Three-index conditions on a few orbitals: phosphorus pentafluoride (PF₅) with P–F2 and P–F3 at 1.9 Å, (8e, 8o)

The model geometry is D3h, with these bond lengths in Å: P–F1, P–F4, P–F5 1.56; P–F2, P–F3 1.59. From there P–F2 and P–F3 are set to 1.9 Å, the pieces moving rigidly. H is the Coulomb Hamiltonian of 8 electrons in the 8 natural orbitals of a ¹A₁ CASSCF/6-31G solution, with 26 inner orbitals (12 a₁, 2 a₂, 6 b₁, 6 b₂) kept full. This finite model is defined by its integrals in double precision, and its lower bounds say nothing about the continuum.

Orbitals (C2v labels; main atomic weights; outer means beyond the valence shells):
1 (b₁): σ(P–F4, P–F5); F4/F5 2p 79%, P 3p 18%
2 (a₁): σ(P–F1); F1 2p 69%, P 3p 12%
3 (b₂): σ(P–F2, P–F3); F2/F3 2p 72%, P 3p 24%
4 (a₁): mixed; F2/F3 2p 77%
5 (a₁): σ*(P–F); P 3s 44%, F2/F3 2p 19%, F4/F5 2p 13%
6 (b₂): σ*(P–F2, P–F3); P 3p 54%, F2/F3 2p 26%, non-valence 11%
7 (a₁): partly outer
8 (b₁): σ*(P–F4, P–F5); P 3p 53%, F4/F5 2p 16%, non-valence 21%

The determinant Φ with occupations |22220000⟩ lies at −837.6649 hartree. E is H's lowest singlet eigenvalue, in millihartree (mEh) from there, and −E will be called the correlation energy. On which orbitals must T1 and T2′ be imposed to mend the DQG lower bound?

Energy bounds are rounded outwards (lower ones down, upper ones up). The gaps and percentages that follow come from the printed numbers.

⟨H⟩ is linear in the one- and two-electron density matrices (the moments), so its minimum under conditions that every state obeys is a lower bound, here certified in interval arithmetic. The minimizing moments are called the optimum. With annihilators a, occupations n = a†a and their total N, ⟨B†B⟩ ≥ 0 for any linear combination B of monomials aa (D), a†a† (Q) or a†a (G). For aaa (T1) or a†aa (T2), the three-electron terms cancel in ⟨B†B + BB†⟩ ≥ 0. T2′ is ⟨B†B + CC†⟩ ≥ 0, where C is of type a†aa and B adds single annihilators to it. The moments are spin-invariant, and obey the sum rules ⟨X(N − 8)⟩ = ⟨XS_z⟩ = 0 for X = 1 or a†a.

Full CI (492 ¹A₁ functions) gives a state Ψ with the leading weights |22220000⟩ 0.931, |22111100⟩ 0.024, |22202000⟩ 0.0079, |22020200⟩ 0.0074, |22200200⟩ 0.0063, |22022000⟩ 0.0042 and occupations 1.993, 1.979, 1.948, 1.940, 0.064, 0.056, 0.015, 0.007. Ψ proves E ≤ −97.1787 and is numerically exact, so a lower bound's gap to that is its own slack. DQG gives E ≥ −108.18 in 0.2 s, a gap of 11.0013 mEh, or 11% of the correlation energy.

Restricted to k orbitals, T1 and T2′ are matrices with one row for each operator, or k(2k² − k + 1) spin-adapted rows. The DQG optimum, with (uncertified) occupations 1.985, 1.977, 1.946, 1.937, 0.069, 0.055, 0.016, 0.015, violates them by over 10⁻⁵ on 14 of the 28 pairs, 51 of the 56 triples and 70 of the 70 quadruples of orbitals. An eigenvalue is the least value of a condition's mean square over B with coefficients of norm 1. Each line below adds the conditions on one of the most violated sets to DQG, or on all sets of a size at once, as separate matrices.
orbitals | rows | lowest eigenvalue | E ≥ | DQG gap closed
{1,3} | 14 | −0.0016 | −108.10 | 0.7%
{5,6} | 14 | −0.0014 | −108.09 | 0.8%
{5,7,8} | 48 | −0.0029 | −107.47 | 6.5%
{3,4,6} | 48 | −0.0028 | −107.54 | 5.8%
{1,2,4} | 48 | −0.0024 | −107.59 | 5.4%
{1,3,6,8} | 116 | −0.0060 | −106.93 | 11%
{1,2,4,6} | 116 | −0.0043 | −107.46 | 6.5%
{2,5,7,8} | 116 | −0.0037 | −107.06 | 10%
{1,4,5,8} | 116 | −0.0035 | −107.27 | 8.3%
all pairs | 392 | – | −107.86 | 2.9%
all triples | 2688 | – | −105.89 | 21%
all quadruples | 8120 | – | −103.33 | 44%

Now grow the best of those quadruples, 1 [σ(P–F4, P–F5)], 3 [σ(P–F2, P–F3)], 6 [σ*(P–F2, P–F3)] and 8 [σ*(P–F4, P–F5)], by adding each time the orbital that exposes the lowest eigenvalue. The DQG optimum violates T1 on the set. Take B₁ = a₈↑a₃↑a₁↓ and B₂ = a₈↑a₃↓a₁↑ (braces are anticommutators).
rounded mean of | Ψ | DQG
{B₁†, B₁} = n₁↓n₃↑n₈↑ + (1−n₁↓)(1−n₃↑)(1−n₈↑) = 1 − n₁↓ − n₃↑ − n₈↑ + n₁↓n₃↑ + n₁↓n₈↑ + n₃↑n₈↑ | 0.0006 | 0.0000
{B₂†, B₂} = n₁↑n₃↓n₈↑ + (1−n₁↑)(1−n₃↓)(1−n₈↑) | 0.0007 | −0.0001
{B₁†, B₂} = [n₈↑ + (1−n₈↑)]a†₁↓a†₃↑a₃↓a₁↑ = a†₁↓a†₃↑a₃↓a₁↑ | 0.0000 | 0.0009
The last column's −0.0001 for B₂ is already impossible, and the cross term makes it worse. For B = B₁ − B₂, ⟨B†B + BB†⟩ = 0.0000 − 0.0001 − 2×0.0009 = −0.0019, against 0.0013 in Ψ.
The DQG optimum violates T2′ on the set. Take B₁ = a†₃↓a₈↑a₁↓ and B₂ = a†₈↓a₈↑a₆↓.
rounded mean of | Ψ | DQG
{B₁†, B₁} = n₁↓(1−n₃↓)n₈↑ + (1−n₁↓)n₃↓(1−n₈↑) = n₃↓ − n₁↓n₃↓ + n₁↓n₈↑ − n₃↓n₈↑ | 0.0010 | 0.0001
{B₂†, B₂} = n₆↓n₈↑(1−n₈↓) + (1−n₆↓)(1−n₈↑)n₈↓ | 0.0008 | −0.0001
{B₁†, B₂} = [n₈↑ + (1−n₈↑)]a†₁↓a†₈↓a₆↓a₃↓ = a†₁↓a†₈↓a₆↓a₃↓ | 0.0000 | 0.0013
The last column's −0.0001 for B₂ is already impossible, and the cross term makes it worse. For B = B₁ − B₂, ⟨B†B + BB†⟩ = 0.0001 − 0.0001 − 2×0.0013 = −0.0026, against 0.0018 in Ψ. With 116 rows on {1,3,6,8} (0.2 s), E ≥ −106.93: 11% of the DQG gap is closed.

Adding orbital 2, 4, 5 or 7 would expose an eigenvalue of −0.00082, −0.0027, −0.0030 or −0.0016, so 5 [σ*(P–F)] is next. The previous optimum violates T1 on the enlarged set. For B = a₈↓a₅↑a₁↑, {B†, B} = n₁↑n₅↑n₈↓ + (1−n₁↑)(1−n₅↑)(1−n₈↓) = 1 − n₁↑ − n₅↑ − n₈↓ + n₁↑n₅↑ + n₁↑n₈↓ + n₅↑n₈↓ has the mean 0.0005 in Ψ, but −0.0012 in that optimum.
The previous optimum violates T2′ on the enlarged set. For B = a†₆↓a₆↑a₅↑, {B†, B} = n₅↑n₆↑(1−n₆↓) + (1−n₅↑)(1−n₆↑)n₆↓ = n₆↓ + n₅↑n₆↑ − n₅↑n₆↓ − n₆↑n₆↓ has the mean 0.0008 in Ψ, but −0.0010 in that optimum. With 230 rows on {1,3,5,6,8} (0.4 s), E ≥ −106.30: 17% of the DQG gap is closed.

Adding orbital 2, 4 or 7 would expose an eigenvalue of −0.0019, −0.0042 or −0.0048, so 7 [partly outer] is next. The previous optimum violates T1 on the enlarged set. Take B₁ = a₇↓a₇↑a₁↑ and B₂ = a₇↓a₅↑a₁↑.
rounded mean of | Ψ | optimum
{B₁†, B₁} = n₁↑n₇↑n₇↓ + (1−n₁↑)(1−n₇↑)(1−n₇↓) = 1 − n₁↑ − n₇↑ − n₇↓ + n₁↑n₇↑ + n₁↑n₇↓ + n₇↑n₇↓ | 0.0063 | 0.0043
{B₂†, B₂} = n₁↑n₅↑n₇↓ + (1−n₁↑)(1−n₅↑)(1−n₇↓) | 0.0059 | 0.0030
{B₁†, B₂} = [n₁↑n₇↓ − (1−n₁↑)(1−n₇↓)]a†₇↑a₅↑ = −(1 − n₁↑ − n₇↓)a†₇↑a₅↑ | 0.0030 | 0.0049
In the last column the cross term's size exceeds the Cauchy–Schwarz limit √(0.0043×0.0030) = 0.0036. For B = B₁ − B₂, ⟨B†B + BB†⟩ = 0.0043 + 0.0030 − 2×0.0049 = −0.0025, against 0.0062 in Ψ.
The previous optimum violates T2′ on the enlarged set. Take B₁ = a†₅↓a₆↑a₁↑, B₂ = a†₆↓a₅↑a₁↑ and B₃ = a†₆↓a₇↑a₁↑.
rounded mean of | Ψ | optimum
{B₁†, B₁} = n₁↑(1−n₅↓)n₆↑ + (1−n₁↑)n₅↓(1−n₆↑) = n₅↓ − n₁↑n₅↓ + n₁↑n₆↑ − n₅↓n₆↑ | 0.0153 | 0.0173
{B₂†, B₂} = n₁↑n₅↑(1−n₆↓) + (1−n₁↑)(1−n₅↑)n₆↓ | 0.0178 | 0.0149
{B₃†, B₃} = n₁↑(1−n₆↓)n₇↑ + (1−n₁↑)n₆↓(1−n₇↑) | 0.0063 | 0.0034
{B₁†, B₂} = −[n₁↑ + (1−n₁↑)]a†₆↑a†₆↓a₅↓a₅↑ = −a†₆↑a†₆↓a₅↓a₅↑ | −0.0127 | −0.0126
{B₁†, B₃} = [n₁↑ + (1−n₁↑)]a†₆↑a†₆↓a₇↑a₅↓ = a†₆↑a†₆↓a₇↑a₅↓ | 0.0024 | 0.0022
{B₂†, B₃} = [n₁↑(1−n₆↓) − (1−n₁↑)n₆↓]a†₅↑a₇↑ = (n₁↑ − n₆↓)a†₅↑a₇↑ | 0.0030 | 0.0055
For B = B₁ + B₂ − B₃, the last column gives ⟨B†B + BB†⟩ = 0.0173 + 0.0149 + 0.0034 − 2×0.0126 − 2×0.0022 − 2×0.0055 = −0.0050, against 0.0032 in Ψ. With 402 rows on {1,3,5,6,7,8} (0.6 s), E ≥ −104.29: 35% of the DQG gap is closed.

Adding orbital 2 or 4 would expose an eigenvalue of −0.0034 or −0.0050, so 4 [mixed] is next. With 644 rows on {1,3,4,5,6,7,8} (1.3 s), E ≥ −101.23: 63% of the DQG gap is closed.

Orbital 2 [σ(P–F1)] comes last. With 968 rows on {1,2,3,4,5,6,7,8} (2.3 s), E ≥ −97.2937: 99% of the DQG gap is closed, and 0.1150 mEh (0.12% of the correlation energy) is left.

Leaving one orbital out loses part of the full gain, from DQG to T1 and T2′ on all orbitals:
orbital | occupation in Ψ | E ≥ | share of the full gain lost
1 [σ(P–F4, P–F5)] | 1.993 | −101.37 | 37%
2 [σ(P–F1)] | 1.979 | −101.23 | 36%
3 [σ(P–F2, P–F3)] | 1.948 | −99.94 | 24%
4 [mixed] | 1.940 | −102.15 | 45%
5 [σ*(P–F)] | 0.064 | −102.29 | 46%
6 [σ*(P–F2, P–F3)] | 0.056 | −99.89 | 24%
7 [partly outer] | 0.015 | −101.47 | 38%
8 [σ*(P–F4, P–F5)] | 0.007 | −101.09 | 35%

So 7 of the 8 orbitals, with 67% of the rows, bring 64% of what all 8 gain.